Positive kernels for the spin-½ chain with Ising couplings 2/(r(r + 1)), short-range XX bonds and short-range Ising bonds

Each site n ∈ ℤ has a spin Sₙ of length ½ (ħ = 1), and

H = Σₙ Σᵣ J(r) SᶻₙSᶻₙ₊ᵣ + Σₙ [2 (SˣₙSˣₙ₊₁ + SʸₙSʸₙ₊₁) + 0.5 SᶻₙSᶻₙ₊₁],

with J(r) = 2/(r(r + 1)) for every r ≥ 1. Bound the ground-state energy per site, e, with no cut-off on the range.

Bounds are rounded outwards (lower ones down, upper ones up), and each term of a lower bound, such as the self-energy, is rounded down. Gaps and percentages come from the printed numbers.

For a block of ℓ adjacent spins with total spin T, let Q(ℓ) = (Tᶻ)² ≥ 0. Summed over positions, it holds each pair at distance r < ℓ with weight 2(ℓ − r), and each (Sᶻₙ)² with weight ℓ. Since J = 1, 1/3, 1/6, 1/10, 1/15, 1/21, … is convex, the numbers a(ℓ) = [J(ℓ − 1) − 2J(ℓ) + J(ℓ + 1)]/2 are positive: a(4) = 1/60, a(5) = 1/140, a(6) = 1/280, a(7) = 1/504, …. Per site, the sum of a(ℓ)Q(ℓ) over ℓ ≥ 4 is ½G(0) (Sᶻₙ)² + Σᵣ G(r) SᶻₙSᶻₙ₊ᵣ, where G equals J for r ≥ 3 and continues inwards along a straight line, G(2) = 7/30, G(1) = 3/10 and G(0) = 11/30. G is called a positive kernel because this operator is nonnegative. Odd blocks have half-integer spin and Q ≥ 1/4, so it is even at least (1/4)[a(5) + a(7) + …] ≥ 0.0026.

Taking that operator out of H leaves J − G = 7/10 at r = 1 and 1/10 at r = 2, the short-range terms, and the self-energy −(11/60) (Sᶻₙ)² = −11/240. Apart from that constant, this is the sum of the translates of

K = (3/5) (Sᶻ₁Sᶻ₂ + Sᶻ₂Sᶻ₃) + (1/10) Sᶻ₁Sᶻ₃ + Sˣ₁Sˣ₂ + Sʸ₁Sʸ₂ + Sˣ₂Sˣ₃ + Sʸ₂Sʸ₃,

and so at least K's lowest level per site. The sectors of K begin at −(6 + 5√33)/40 ≈ −0.8681 for total Sᶻ = ±½ (3 states) and 0.325 for ±3/2 (1). So e ≥ −0.8681 − 0.0459 + 0.0026 = −0.9114.

A matrix-product state of bond dimension 24, with blocks of over 49 spins bounded piecewise by Cauchy–Schwarz, gives e ≤ −0.807. It has ⟨Q(4)⟩ = 0.30, ⟨Q(5)⟩ = 0.33, ⟨Q(6)⟩ = 0.33, ⟨Q(7)⟩ = 0.35 and ⟨Q(12)⟩ = 0.38. Its Σ a(ℓ)[⟨Q(ℓ)⟩ − min Q(ℓ)] over 4 ≤ ℓ ≤ 49 is 0.0079, which is 8% of the gap from −0.807 down to −0.9114.

Using only blocks with ℓ ≥ 6 gives G(0), …, G(4) ≈ 0.1619, 0.1429, 0.1238, 0.1048, 0.0857, so J − G ≈ 0.8571, 0.2095, 0.0619, 0.0143. Sharing each remaining term unevenly among its copies on five spins gives

K = 0.2 Sᶻ₁Sᶻ₂ + 0.47855 Sᶻ₂Sᶻ₃ + 0.47855 Sᶻ₃Sᶻ₄ + 0.2 Sᶻ₄Sᶻ₅ + 0.1 Sᶻ₁Sᶻ₃ + 0.0095 Sᶻ₂Sᶻ₄ + 0.1 Sᶻ₃Sᶻ₅ + 0.03095 Sᶻ₁Sᶻ₄ + 0.03095 Sᶻ₂Sᶻ₅ + 0.0143 Sᶻ₁Sᶻ₅ + 0.3 (Sˣ₁Sˣ₂ + Sʸ₁Sʸ₂) + 0.7 (Sˣ₂Sˣ₃ + Sʸ₂Sʸ₃) + 0.7 (Sˣ₃Sˣ₄ + Sʸ₃Sʸ₄) + 0.3 (Sˣ₄Sˣ₅ + Sʸ₄Sʸ₅).

The sectors of K begin at −0.8345 for total Sᶻ = ±½, −0.576 for ±3/2 and 0.4107 for ±5/2. So e ≥ −0.8345 − 0.0203 (self-energy) + 0.0009 (odd blocks) − 0.0001 (rounding of the couplings) = −0.854.

Below, couplings that fit in a cluster are bounded by minimizing over density matrices with equal left and right marginals. The longer ones are each set to their least value, −0.25 J(r), or absorbed in a kernel that equals J at those distances. It is the straight line, or an optimized one that may hold any squares of weighted sums of 25 adjacent spins and reweight the odd blocks. A gap is the distance to −0.807 as a fraction of |e| ≈ 0.807.

spins | ΣJ beyond the cluster | bond by bond | gap | straight line | gap | optimized | gap | its time
3 | 0.67 | −1.069 | 32% | −0.9113 | 13% | −0.911 | 13% | 0.1 s
4 | 0.50 | −1.052 | 30% | −0.9113 | 13% | −0.911 | 13% | 0.1 s
5 | 0.40 | −0.951 | 18% | −0.853 | 5.7% | −0.852 | 5.6% | 0.1 s
6 | 0.33 | −0.943 | 17% | −0.853 | 5.7% | −0.852 | 5.6% | 0.3 s
7 | 0.29 | −0.903 | 12% | −0.833 | 3.2% | −0.833 | 3.2% | 0.6 s
8 | 0.25 | −0.899 | 11% | −0.833 | 3.2% | −0.833 | 3.2% | 3 s

Altogether −0.833 ≤ e ≤ −0.807. The lower bound comes from the table's optimized entry for seven spins, by a separate certificate that is not printed. On eight spins the optimized kernel leaves a gap of 0.026, 3.5 times smaller than the 0.092 from bounding far bonds one by one. The kernels there, and the uncertified means of SᶻₙSᶻₙ₊ᵣ, are:

r | J | straight-line G | optimized G | mean with the optimized G | in the trial state
0 | – | 0.072 | 0.078 | – | –
1 | 1.0 | 0.067 | 0.075 | −0.132 | −0.128
2 | 0.33 | 0.061 | 0.071 | 0.032 | 0.030
3 | 0.17 | 0.056 | 0.065 | −0.036 | −0.027
4 | 0.10 | 0.050 | 0.057 | 0.022 | 0.014
5 | 0.067 | 0.044 | 0.050 | −0.036 | −0.013
6 | 0.048 | 0.039 | 0.042 | 0.032 | 0.009
7 | 0.036 | 0.033 | 0.035 | −0.132 | −0.008